How strongly is ²⁰²Hg–⁶⁴Zn bound?

Let ρ = r/(4 Å) > 0 be the scaled separation in ²⁰²Hg–⁶⁴Zn, and u = 1/ρ. At rotational quantum number J, in cm⁻¹,

H = −B d²/dρ² + BJ(J + 1)u² + V, B = 0.0217, V = −653u⁶ + 427u⁸ + 11u¹⁰.

B belongs to the reduced mass 48.56 daltons. V was fitted to counterpoise-corrected CCSD(T) energies in a diffuse triple-zeta basis from 3.2 to 10.1 Å (rms error 7% of the depth), so its coefficients are not the true long-range constants. The rounded numbers define H, whose continuum starts at 0.

Bound the lowest energy E at J = 0, and find the highest J at which H has a negative eigenvalue. All claims are about this model, not about experiment.

Bounds, including the tabulated min U and any figure marked "at least" or "at most", are rounded outwards (lower ones down, upper ones up). The percentages below come from the printed numbers.

V is lowest at u = 1.0524 (r = 3.801 Å), so E ≥ −226.32. The harmonic quantum there is 23.00. For any W(u), H = B(−d/dρ + W)(d/dρ + W) + U at J = 0, with U = V − 0.0217(W² + u² dW/du), so E ≥ min U. The wall 11u¹⁰ keeps U bounded below only if W has degree at most 5, with a top coefficient of at most 22.6 in size. With a constant and one power, the bounds and their slack (the distance to the best upper bound below, −214.98407) are:

W | min U | slack/zero-point energy (11.3)
100 − 96u | −224.1 | 81%
100 − 90u² | −221.8 | 60%
100 − 87u³ | −219.5 | 40%
100 − 84u⁴ | −217.2 | 20%
30 − 22u⁵ | −223.2 | 73%

The best of these has U ≈ −217.000 + 364.560u⁴ + 7.291u⁵ − 653.000u⁶ + 273.885u⁸ + 11.000u¹⁰, with minima −217.00 at u = 0 and −217.11 at u = 1.05. Each row below adds the power for which the search found the highest bound (the time is for its last solution alone):

added | W | min U | slack | time
u³ | 93.57206 + 101.75517u³ − 175.4337u⁴ | −214.98480 | 0.0065% | 200 ms

From above, ρ^476 exp(−496.9ρ) has ⟨uⁿ⟩ = 993.8ⁿ(952 − n)!/952!. Its kinetic energy is 5.6340 and ⟨V⟩ = −858.5024 + 620.1993 + 17.7260, so E ≤ −214.943. With the same exponential, Ritz's method gives −214.98382 with ρ^475 to ρ^478 and −214.98407 with ρ^473 to ρ^482. The dissociation energy of ²⁰²Hg–⁶⁴Zn thus lies in [214.98407, 214.98480] cm⁻¹, at least 94.9% of the well's depth. The harmonic level, min V plus half the quantum or −214.82, is too high by at least 0.16.

Rotation unbinds the pair once 0.0217J(J + 1) + U/u² ≥ 0 everywhere. With W = 0, V/u² ≥ −215.132, which rules out J ≥ 100. With W = 97.5u − 102u⁴,

U/u² ≈ −208.4014 + 440.4666u³ − 653.0000u⁴ + 201.2332u⁶ + 11.0000u⁸ ≥ −208.7096,

and 0.0217·98·99 = 210.5334 rules out J ≥ 98. At J = 97, 60 powers of ρ give an energy of at most −1.32. So the last bound rotational level of ²⁰²Hg–⁶⁴Zn has J = 97.

Gaps and ratios use the printed bounds unless stated. Intermediate decimals and uncertified values are each rounded from full precision. The final lower bound is that of the W with 3 adjustable terms.